Raising a lower bound with batches of operators: 6 electrons in 5 orbitals of [CH₂=CHCH₂···H···Cl]⁻ with H1 1.79 Å from C2 and 1.32 Å from Cl

The reacting complex [CH₂=CHCH₂···H···Cl]⁻, with H1 1.79 Å from C2 and 1.32 Å from Cl, in a straight line. We keep 6 electrons in 5 delocalized RHF/6-31G* orbitals, named by their main parts, and freeze the other 36. Filled in the mean field: 1 = s(H1) + sp(Cl→H1), 2 = sp(C2→H1) + p(C3) + p(C4), 3 = sp(Cl→H1) − sp(C2→H1) + p(C4). Empty: 4 = p(C3) − p(C4), 5 = s(H1) − sp(Cl→H1) − sp(C2→H1).

Let a_p and b_p remove an up and a down electron from orbital p, and E_pq = a_p†a_q + b_p†b_q. Then H = Σ h_pq E_pq + ½ Σ (pq|rs) (E_pq E_rs − δ_qr E_ps) is defined by these rounded integrals, with h_pq = h_qp and (pq|rs) = (qp|rs) = (rs|pq). Any others are set to zero. That can drop small repulsion integrals, apart from their mean field, which we add to h. With that and the rounding, this H is only a model of the active space. Energies are in millihartree.
h11 = −2113, h22 = −1507, h33 = −1504, h44 = −1133, h55 = −1282, h12 = −6, h13 = 38, h14 = 45, h15 = −142, h23 = 157, h24 = −62, h25 = 11, h34 = −99, h35 = −16, h45 = 54
(11|11) = 629, (11|22) = 197, (11|33) = 268, (11|44) = 185, (11|55) = 511, (22|22) = 369, (22|33) = 322, (22|44) = 392, (22|55) = 241, (33|33) = 368, (33|44) = 303, (33|55) = 323, (44|44) = 460, (44|55) = 223, (55|55) = 523
(12|12) = 15, (13|13) = 33, (14|14) = 10, (15|15) = 107, (23|23) = 110, (24|24) = 91, (25|25) = 23, (34|34) = 52, (35|35) = 60, (45|45) = 36
(11|12) = −45, (11|13) = 45, (11|14) = −3, (11|15) = 31, (11|23) = −81, (11|24) = −8, (11|25) = 33, (11|34) = 56, (11|35) = −70, (11|45) = −89, (22|12) = 21, (22|13) = −25, (22|14) = −6, (22|15) = 14, (22|23) = 34, (22|24) = 30, (22|25) = −15, (22|34) = −12, (22|35) = 42, (22|45) = 44, (33|12) = 24, (33|13) = −39, (33|14) = −15, (33|15) = 22, (33|23) = −49, (33|24) = −9, (33|25) = −36, (33|34) = 15, (33|35) = 56, (33|45) = 14, (44|12) = 17, (44|13) = −16, (44|14) = −2, (44|15) = 17, (44|23) = 75, (44|24) = 50, (44|34) = −26, (44|35) = 26, (44|45) = 57, (55|12) = −8, (55|13) = −9, (55|14) = −26, (55|15) = 84, (55|23) = −97, (55|25) = 4, (55|34) = 61, (55|35) = −22, (55|45) = −69
(12|13) = −21, (12|14) = −8, (12|15) = 17, (12|23) = −6, (12|24) = 5, (12|25) = −12, (12|35) = 21, (12|45) = 11, (13|14) = 15, (13|15) = −35, (13|23) = 17, (13|24) = −3, (13|25) = 17, (13|34) = −6, (13|35) = −28, (13|45) = −10, (14|15) = −31, (14|23) = 8, (14|24) = 3, (14|25) = 5, (14|34) = −3, (14|35) = −5, (14|45) = 4, (15|23) = −7, (15|24) = 2, (15|25) = −3, (15|34) = 6, (15|35) = −4, (15|45) = −18, (23|24) = −11, (23|25) = 18, (23|34) = −58, (23|35) = −27, (23|45) = 25, (24|25) = 14, (24|34) = 43, (24|35) = 14, (24|45) = 16, (25|34) = 3, (25|35) = −32, (25|45) = −11, (34|35) = 10, (34|45) = −13, (35|45) = 30

E₀ is the lowest energy of this finite-basis H for 6 electrons with total spin 0. ⟨H⟩ is linear in the moments γ_pq = ⟨E_pq⟩ and Γ(pq|rs) = ⟨E_pq E_rs⟩ − δ_qr γ_ps, the spin-free one- and two-electron reduced density matrices (RDMs). As H is real, we can take the state to be real, with γ_pq = γ_qp and Γ(pq|rs) = Γ(rs|pq) = Γ(qp|sr). Minimizing ⟨H⟩ over all values of the moments that meet a chosen set of necessary conditions is a semidefinite program, and gives a lower bound (the variational 2-RDM method, or bootstrap).

Our operators are the excitations E_pq, the triplet excitations M_pq = √6 b_p†a_q, the singlet pairs S_pq = b_q a_p + b_p a_q, the triplet pairs T_pq = √6 a_q a_p, the hole pairs S† and T†, and c_p = √2 a_p and c†. The square roots only clear fractions. Averaging a state over all directions of its spin leaves γ and Γ unchanged, so we always do so, for trial states too. Then γ and Γ determine the averages of our operators' products, through ⟨a_p†a_q⟩ = γ_pq/2, ⟨a_p†b_r†b_s a_q⟩ = [2Γ(pq|rs) + Γ(ps|rq)]/6 and ⟨a_p†a_r†a_s a_q⟩ = [Γ(pq|rs) − Γ(ps|rq)]/6, and the same with a and b exchanged.

The N-representability conditions that we impose are:
- Sum rules, two for the number of electrons and one for the total spin: Σ γ_pp = 6, Σ_r Γ(pq|rr) = 5γ_pq and Σ_r Γ(pr|rq) = −γ_pq.
- The square O†O has ⟨O†O⟩ ≥ 0 for every real combination O of the operators in a chosen basis, so that their moment matrix ⟨A†B⟩ is positive semidefinite. It has a block for each type of operator, and the constant 1 counts as type E. Complete blocks give the P (S, T), Q (S†, T†) and G (E, M) conditions.

For a cubic operator O, the three-body terms cancel in the anticommutator {O†, O} = O†O + OO†, which we take as its square. So ⟨{O†, O}⟩ ≥ 0 is one more condition on the same moments (Erdahl). Cubic operators in the basis get blocks of their own, with entries ⟨{A†, B}⟩. The blocks Ec and Ma hold the products E_pq c_r (spin 1/2) and M_pq a_r (spin 3/2), and if complete they give the T2 condition. Sc and Ta hold S_pq c_r (spin 1/2) and T_pq a_r (spin 3/2), and give T1. Not all are independent, as S_pq c_r + S_qr c_p + S_rp c_q = 0.

This H is small enough to diagonalize, so we do that first. To make a trial state, we take the main kets of the exact lowest state, and optimize and round their amplitudes. This trial state, which we don't normalize, gives an upper bound. In its kets, pq creates the singlet pair a_p†b_q† + a_q†b_p†, and pp creates a_p†b_p†.
ψ = 1000|11 22 33⟩ − 111|11 33 44⟩ + 70|11 23 44⟩ − 67|11 22 44⟩ − 56|22 33 55⟩ − 50|11 22 55⟩ − 25|11 23 55⟩ + 18|11 22 34⟩ + 18|22 33 45⟩ − 17|11 33 45⟩ − 16|11 33 55⟩ − 12|11 22 45⟩ + 12|11 24 33⟩ − 10|11 24 35⟩ + 10|11 44 55⟩ − 7|11 22 35⟩ + 7|11 25 33⟩ + 7|33 44 55⟩ − 6|22 33 44⟩ − 5|11 34 55⟩ + 5|15 22 33⟩ + 5|22 44 55⟩ − 4|13 22 55⟩ + 4|14 22 35⟩ − 4|15 22 34⟩ − 4|23 44 55⟩ + 3|11 23 45⟩ + 3|11 35 44⟩ − 3|14 22 33⟩ − 3|14 25 33⟩ − 2|11 25 44⟩ + 2|12 33 44⟩ − 2|12 33 55⟩ − |15 22 44⟩ − |22 35 44⟩
Its energy is U ≈ −6083.526, and its correlation energy, counted from its first ket, is 34. The orbitals hold 1.99, 1.96, 1.97, 0.06 and 0.02 electrons. By the gap we mean U minus the lower bound, and by a gain or loss a rise or fall of the lower bound. We also use E₀ to judge our progress and decide when to stop.

We start with every linear and quadratic operator in the basis. The bound is then −6084.811.

For a large molecule, one solve for each operator is too slow, so here we add batches of up to 7. A candidate is an operator or small group that would give its block a negative eigenvalue at the minimizer, and its square is that of the lowest eigenvector. In each round we shortlist up to 80 candidates, by cheap estimates that use ψ. Choices are made before rounding, and ties or very near ties are broken arbitrarily. Gains, losses and computed bounds follow from the rounded gaps, so a very small gain or loss shows as zero. Moments, matrix entries, weights and other diagnostics are each rounded from unrounded values, so they can disagree in the last digits, or show as zero when small. Numbers are computed in floating point unless they are called proved. Proved bounds are rounded outwards, and the windows between them come from the printed numbers, as do percentages. By the minimizer we mean the optimal moments, taken near their analytic centre if they aren't unique.

If a square averages to −v at the minimizer, forcing it up to zero should raise the bound by about kv²/2, where k is its stiffness. A new operator often gains more than that, since it allows other squares too. One extra solve gives the stiffness of every square: 1/k = gᵀ(∇²Φ)⁻¹g, where g is the gradient of that average with respect to the independent moments, and Φ = −μ Σ log det is the interior-point solver's barrier, summed over the blocks and scalar inequalities, at the central path's point with μ = gap/200.

Candidates can overlap, if they push the minimizer the same way. With C_ij = g_iᵀ(∇²Φ)⁻¹g_j, the overlap of two is C_ij/√(C_ii C_jj), and a batch's joint estimate is the maximum of w·v − wᵀCw/2 over weights w ≥ 0. We fill batches in several ways: by violation per operator, by estimate per operator, by whatever adds most to the joint estimate per operator, and by estimate within each of the two most promising blocks, if that gives a full batch that is new. To offset the factors √6, we divide the violations in blocks Ma and Ta by 1.5 before comparing them. We then solve again for each batch and keep the best. The gains of single candidates and pairs are shown only for comparison, and the pairs are mostly those with the lowest and highest overlaps.

The dual solution is a certificate: it writes ⟨H⟩ as the bound plus nonnegative terms, such as weighted squares. A term's slack is its value in ψ, so the slacks add up to the gap and show where the bound, or ψ, falls short. In a tight certificate, an operator's square can therefore have a large weight only if the operator nearly annihilates ψ. A certificate's split into squares isn't unique, so squares that we quote in different places can come from different splits.

Round 1. The gap is 1.285.
Slack in each block or other part of the certificate, leaving out any that rounds to zero: E 0.46, M 0.30, S 0.14, S† 0.34, T† 0.05.
Terms with most slack, taking at most one from each block: the square of E44 + 0.76 E35 + 0.73 E22 − 2.13 + … with weight 56 has 0.33; the square of S24† + 0.95 S25† − 0.79 S35† + 0.58 S23† + … with weight 39 has 0.19.
The candidates in any of the batches:
add | lowest eigenvector of the enlarged matrix | eigenvalue −v | eigenvector's square in ψ | k | kv²/2 | gain
M23a5, M32a3, M33a5 | 0.7 M33a5 − 0.5 M32a3 + 0.5 M23a5 | −0.0048 | 0.0025 | 5100 | 0.059 | 0.047
M42a5, M43a5, M53a5, M54a5 | 0.7 M54a5 − 0.6 M53a5 + 0.3 M43a5 − 0.2 M42a5 | −0.0050 | 0.0025 | 8200 | 0.10 | 0.085
S33c4, S34c2, S44c2, S44c3 | 0.8 S34c2 − 0.4 S44c2 − 0.4 S44c3 − 0.2 S33c4 | −0.0041 | 0.0043 | 5400 | 0.045 | 0.044
Some pairs of them:
one | other | overlap | gain from both
M23a5, M32a3, M33a5 | M42a5, M43a5, M53a5, M54a5 | 0.03 | 0.171
M23a5, M32a3, M33a5 | S33c4, S34c2, S44c2, S44c3 | 0.09 | 0.079
M42a5, M43a5, M53a5, M54a5 | S33c4, S34c2, S44c2, S44c3 | 0.17 | 0.113
The batches:
filled by | candidates | sum of estimates | joint estimate | gain
most violated | M23a5, M32a3, M33a5; S33c4, S34c2, S44c2, S44c3 | 0.104 | 0.10 | 0.079
highest estimates | M42a5, M43a5, M53a5, M54a5; M23a5, M32a3, M33a5 | 0.159 | 0.16 | 0.171
best joint estimate | M42a5, M43a5, M53a5, M54a5; M23a5, M32a3, M33a5 | 0.159 | 0.16 | 0.171
We keep M23a5, M32a3, M33a5, M42a5, M43a5, M53a5 and M54a5. Since M42a5 takes an electron from the nearly empty orbital 5, and its adjoint puts an electron into the nearly full orbital 2, both nearly annihilate ψ, and its square averages to only 0.14 there. The new certificate has M42a5 in the square of M54a5 − 0.75 M53a5 + 0.31 M43a5 − 0.21 M42a5 + …, with weight 18, and its cross terms with M42a5 supply 23 of the coefficient 32 of Γ(24|54) in ⟨H⟩.

Round 2. The gap is 1.114.
The candidates in any of the batches:
add | eigenvector | −v | in ψ | k | kv²/2 | gain
M13a5 | 0.8 M54a5 − 0.5 M53a5 + 0.2 M43a5 + 0.1 M13a5 + … | −0.0011 | 0.0021 | 53000 | 0.032 | 0.034
M22a4, M44a5 | 0.7 M44a5 + 0.4 M54a5 + 0.3 M22a4 − 0.3 M42a5 + … | −0.0046 | 0.0035 | 7700 | 0.081 | 0.110
M22a5 | 0.7 M54a5 − 0.6 M22a5 − 0.2 M53a5 − 0.2 M32a3 + … | −0.0027 | 0.0027 | 19000 | 0.069 | 0.077
M32a4, M33a4, M42a4 | 0.6 M33a4 + 0.5 M42a4 + 0.4 M32a4 − 0.3 M32a3 + … | −0.0040 | 0.0018 | 12000 | 0.10 | 0.137
M32a5 | 0.5 M32a5 + 0.5 M23a5 + 0.4 M54a5 − 0.3 M33a5 + … | −0.0030 | 0.0028 | 12000 | 0.054 | 0.057
M34a5 | 0.8 M54a5 − 0.6 M53a5 + 0.2 M33a5 + 0.023 M34a5 + … | −0.0014 | 0.0020 | 36000 | 0.035 | 0.045
M44a5 | 0.6 M54a5 + 0.6 M44a5 − 0.3 M53a5 − 0.3 M42a5 + … | −0.0029 | 0.0033 | 8900 | 0.037 | 0.055
M51a3 | 0.8 M54a5 − 0.4 M53a5 + 0.4 M33a5 − 0.013 M51a3 + … | −0.0010 | 0.0019 | 100000 | 0.050 | 0.036
Some pairs of them:
one | other | overlap | gain from both
M13a5 | M51a3 | 0.68 | 0.047
M22a5 | M44a5 | 0.72 | 0.077
M32a4, M33a4, M42a4 | M32a5 | 0.10 | 0.188
M44a5 | M51a3 | −0.15 | 0.104
The batches:
filled by | candidates | sum of estimates | joint estimate | gain
most violated | M32a5; M44a5; M22a5; M34a5; M32a4, M33a4, M42a4 | 0.295 | 0.20 | 0.308
highest estimates | M22a5; M32a5; M51a3; M22a4, M44a5; M34a5; M13a5 | 0.321 | 0.20 | 0.293
best joint estimate | M22a5; M34a5; M51a3; M32a5; M32a4, M33a4, M42a4 | 0.308 | 0.24 | 0.343
We keep M22a5, M32a4, M32a5, M33a4, M34a5, M42a4 and M51a3.

Round 3. The gap is 0.771.
Terms with most slack: the square of M54a5 − 0.72 M33a5 − 0.68 M22a5 + 0.65 M23a5 + … with weight 22 has 0.09; the square of S55 − 0.4 S45 − 0.12 S35 + 0.09 S34 + … with weight 127 has 0.08; the square of S35† − 0.85 S15† − 0.81 S25† − 0.72 S23† + … with weight 40 has 0.07.
The candidates in any of the batches:
add | eigenvector | −v | in ψ | k | kv²/2 | gain
M11a3 | 0.6 M11a3 + 0.5 M33a4 + 0.3 M32a4 + 0.3 M42a4 + … | −0.0011 | 0.0011 | 39000 | 0.024 | 0.037
M11a4 | 0.7 M11a4 + 0.4 M33a4 + 0.4 M32a4 + 0.3 M42a4 + … | −0.00066 | 0.00053 | 47000 | 0.010 | 0.018
M13a5 | 0.7 M54a5 − 0.5 M53a5 + 0.4 M22a5 + 0.08 M13a5 + … | −0.00030 | 0.00087 | 99000 | 0.004 | 0.008
M22a3 | 0.6 M22a3 − 0.4 M22a5 + 0.4 M32a4 + 0.3 M54a5 + … | −0.00087 | 0.00053 | 48000 | 0.018 | 0.031
M22a4 | 0.7 M22a4 − 0.4 M32a4 − 0.4 M42a4 − 0.2 M33a5 + … | −0.00092 | 0.0013 | 26000 | 0.011 | 0.018
M23a4 | 0.7 M33a4 − 0.5 M23a4 + 0.3 M54a5 − 0.2 M32a3 + … | −0.0031 | 0.0011 | 20000 | 0.10 | 0.099
M42a3 | 0.6 M33a4 + 0.4 M23a5 + 0.3 M32a5 + 0.07 M42a3 + … | −0.0023 | 0.0029 | 10000 | 0.026 | 0.050
M43a4 | 0.5 M43a4 + 0.5 M32a4 + 0.4 M33a4 + 0.3 M42a4 + … | −0.0015 | 0.0011 | 24000 | 0.027 | 0.034
M43a4, M52a4, M53a4 | 0.5 M52a4 − 0.4 M54a5 + 0.4 M53a4 − 0.4 M32a4 + … | −0.0046 | 0.0018 | 11000 | 0.12 | 0.128
M52a3 | 0.7 M23a5 + 0.5 M32a5 + 0.3 M32a4 − 0.02 M52a3 + … | −0.0012 | 0.0011 | 18000 | 0.013 | 0.018
M52a4, M53a4 | 0.5 M52a4 − 0.4 M54a5 + 0.4 M53a4 − 0.3 M33a4 + … | −0.0039 | 0.0020 | 10000 | 0.076 | 0.089
M53a4 | 0.4 M33a5 + 0.4 M42a4 + 0.4 M54a5 − 0.2 M53a4 + … | −0.0014 | 0.0010 | 35000 | 0.034 | 0.045
Some pairs of them:
one | other | overlap | gain from both
M11a3 | M11a4 | 0.07 | 0.062
M11a3 | M43a4 | 0.57 | 0.069
M11a4 | M22a4 | 0.85 | 0.018
M11a4 | M43a4 | −0.40 | 0.091
The batches:
filled by | candidates | sum of estimates | joint estimate | gain
most violated | M23a4; M42a3; M52a4, M53a4; M43a4; M52a3; M11a3 | 0.266 | 0.18 | 0.293
highest estimates | M23a4; M43a4, M52a4, M53a4; M42a3; M11a3; M22a3 | 0.288 | 0.21 | 0.284
best joint estimate | M23a4; M53a4; M22a4; M22a3; M11a4; M52a3; M13a5 | 0.190 | 0.21 | 0.226
We keep M11a3, M23a4, M42a3, M43a4, M52a3, M52a4 and M53a4. To see why M32a4 and M42a3 go together, note that M32a4|11 22 44⟩ = −M42a3|11 22 33⟩. These kets have amplitudes −67 and 1000 in ψ, so they cancel in M32a4 − 0.067 M42a3. Its square averages to 0.0043 in ψ, against 0.031 for M32a4 alone.

Round 4. The gap is 0.478.
Terms with most slack: the square of M33a4 + 0.96 M54a5 + 0.79 M43a4 + 0.74 M33a5 + … with weight 17 has 0.06; the square of S35† − 0.89 S23† − 0.87 S15† − 0.84 S25† + … with weight 31 has 0.06.
The candidates in any of the batches:
add | eigenvector | −v | in ψ | k | kv²/2 | gain
M11a4 | 0.7 M11a4 + 0.4 M32a4 + 0.3 M33a5 − 0.2 M11a3 + … | −0.00080 | 0.00026 | 56000 | 0.018 | 0.045
M12a3 | 0.5 M52a4 − 0.4 M32a3 + 0.4 M53a4 + 0.2 M12a3 + … | −0.0011 | 0.0013 | 58000 | 0.035 | 0.045
M13a4, M21a4, M31a4 | 0.5 M13a4 + 0.4 M31a4 − 0.4 M33a4 + 0.3 M23a4 + … | −0.0026 | 0.0010 | 15000 | 0.051 | 0.078
M22a4 | 0.7 M22a4 − 0.5 M32a4 − 0.3 M33a5 + 0.3 M32a3 + … | −0.00084 | 0.00045 | 82000 | 0.029 | 0.045
M24a5 | 0.7 M52a4 + 0.5 M53a4 − 0.3 M42a4 − 0.04 M24a5 + … | −0.0015 | 0.0017 | 18000 | 0.020 | 0.031
M41a3 | 0.6 M33a4 − 0.5 M23a4 − 0.4 M33a5 − 0.01 M41a3 + … | −0.00048 | 0.00074 | 120000 | 0.014 | 0.022
Some pairs of them:
one | other | overlap | gain from both
M11a4 | M22a4 | 0.49 | 0.045
M12a3 | M13a4, M21a4, M31a4 | 0.27 | 0.112
M13a4, M21a4, M31a4 | M22a4 | −0.01 | 0.137
The batches:
filled by | candidates | sum of estimates | joint estimate | gain
most violated | M24a5; M12a3; M13a4, M21a4, M31a4; M22a4; M11a4 | 0.153 | 0.10 | 0.185
highest estimates | M12a3; M22a4; M24a5; M11a4; M13a4, M21a4, M31a4 | 0.153 | 0.10 | 0.185
best joint estimate | M12a3; M22a4; M24a5; M13a4, M21a4, M31a4; M41a3 | 0.149 | 0.11 | 0.200
We keep M12a3, M13a4, M21a4, M22a4, M24a5, M31a4 and M41a3.

Round 5. The gap is 0.278.
Terms with most slack: the square of M52a4 − 0.75 M43a4 − 0.74 M33a4 + 0.69 M53a4 + … with weight 22 has 0.039; the square of S55 − 0.44 S45 + 0.09 S15 + 0.09 S44 + … with weight 87 has 0.036; the square of E15 + 0.32 E35 − 0.31 E14 + 0.23 + … with weight 187 has 0.031.
The candidates in any of the batches:
add | eigenvector | −v | in ψ | k | kv²/2 | gain
M11a5 | 0.6 M11a5 − 0.4 M33a4 − 0.4 M22a4 + 0.3 M22a5 + … | −0.00031 | 0.00025 | 140000 | 0.007 | 0.018
M12a4 | 0.5 M22a4 + 0.5 M54a5 + 0.4 M12a4 − 0.3 M22a5 + … | −0.00083 | 0.00054 | 43000 | 0.015 | 0.022
M12a5, M13a5, M21a5, M31a5 | 0.5 M54a5 + 0.4 M13a5 + 0.4 M31a5 + 0.3 M33a4 + … | −0.0023 | 0.00041 | 17000 | 0.045 | 0.067
M12a5, M13a5, M31a5 | 0.4 M54a5 + 0.4 M13a5 + 0.4 M31a5 + 0.3 M33a4 + … | −0.0021 | 0.00055 | 15000 | 0.033 | 0.047
M14a5 | 0.8 M54a5 − 0.3 M13a4 − 0.2 M31a4 − 0.008 M14a5 + … | −0.00018 | 0.00026 | 270000 | 0.004 | 0.009
M21a5 | 0.5 M54a5 − 0.5 M22a5 − 0.4 M21a5 + 0.4 M23a5 + … | −0.00052 | 0.0011 | 30000 | 0.004 | 0.013
M31a2 | 0.5 M52a4 − 0.4 M11a3 + 0.4 M53a4 − 0.08 M31a2 + … | −0.00021 | 0.00058 | 460000 | 0.010 | 0.010
M41a4 | 0.7 M54a5 − 0.4 M13a4 − 0.3 M31a4 − 0.3 M41a4 + … | −0.00042 | 0.00066 | 36000 | 0.003 | 0.007
M44a5 | 0.7 M44a5 + 0.5 M22a4 − 0.2 M32a4 + 0.2 M33a4 + … | −0.00046 | 0.00043 | 63000 | 0.007 | 0.018
M52a5 | 0.5 M33a5 − 0.5 M22a4 − 0.3 M53a5 + 0.2 M52a5 + … | −0.000041 | 0.00021 | 1600000 | 0.001 | 0.004
Some pairs of them:
one | other | overlap | gain from both
M11a5 | M44a5 | 0.81 | 0.018
M12a5, M13a5, M21a5, M31a5 | M31a2 | 0.39 | 0.071
M12a5, M13a5, M21a5, M31a5 | M52a5 | −0.18 | 0.070
M12a5, M13a5, M31a5 | M31a2 | 0.39 | 0.051
The batches:
filled by | candidates | sum of estimates | joint estimate | gain
most violated | M12a4; M12a5, M13a5, M31a5; M21a5; M44a5; M41a4 | 0.062 | 0.042 | 0.106
highest estimates | M12a4; M12a5, M13a5, M21a5, M31a5; M31a2; M11a5 | 0.077 | 0.052 | 0.095
best joint estimate | M12a4; M12a5, M13a5, M21a5, M31a5; M14a5; M52a5 | 0.065 | 0.058 | 0.102
We keep M12a4, M12a5, M13a5, M21a5, M31a5, M41a4 and M44a5. Since M12a5 puts an electron into the nearly full s(H1) + sp(Cl→H1), and its adjoint puts an electron into the nearly full orbital 2, both nearly annihilate ψ, and its square averages to only 0.12 there. The new certificate has M12a5 in the square of M13a5 + 0.99 M54a5 + 0.92 M31a5 − 0.72 M12a5 + …, with weight 8.2.

With 35 operators added, the bound is −6083.698 and the gap is 0.172. We stop here, because we find too few candidates to choose between batches.

To judge what completing one block would gain, we can add up kv²/2 over the negative eigenvectors that it would have at the last minimizer:
block | lowest eigenvalue | Σ kv²/2 | gain
Ec | −0.0010 | 0.13 | 0.138
Ma | −0.00069 | 0.034 | 0.064
Sc | −0.0023 | 0.085 | 0.095
Ta | 0 | 0 | 0.000
Completing every cubic block would leave a gap of 0.034.

The sum-of-squares certificate for the conditions that we chose, rounded to rational numbers and verified in exact arithmetic, proves E₀ ≥ −6083.699. These are some of its main squares:
weight | operator | slack
73 | M54a5 − 0.35 M22a4 + 0.34 M33a5 − 0.25 M11a3 + … | 0.011
55 | M33a4 − 0.43 M23a4 + 0.34 M23a5 + 0.33 M32a5 + … | 0.005
47 | M43a4 + 0.87 M53a5 + 0.73 M32a4 − 0.66 M11a3 + … | 0.012
41 | M22a4 − 0.66 M33a5 − 0.52 M32a4 − 0.41 M22a5 + … | 0.005
15 | M32a5 + 0.85 M23a5 − 0.63 M13a4 − 0.51 M33a5 + … | 0.006
6.8 | M13a5 + 0.97 M31a5 − 0.72 M12a5 + 0.66 M13a4 + … | 0.012

With the trial state, we have proved −6083.699 ≤ E₀ ≤ −6083.526, a window of 0.173, or 0.51% of ψ's correlation energy. Our earlier diagonalization gave E₀ ≈ −6083.560, so the lower bound is off by 0.139 and the upper by 0.034.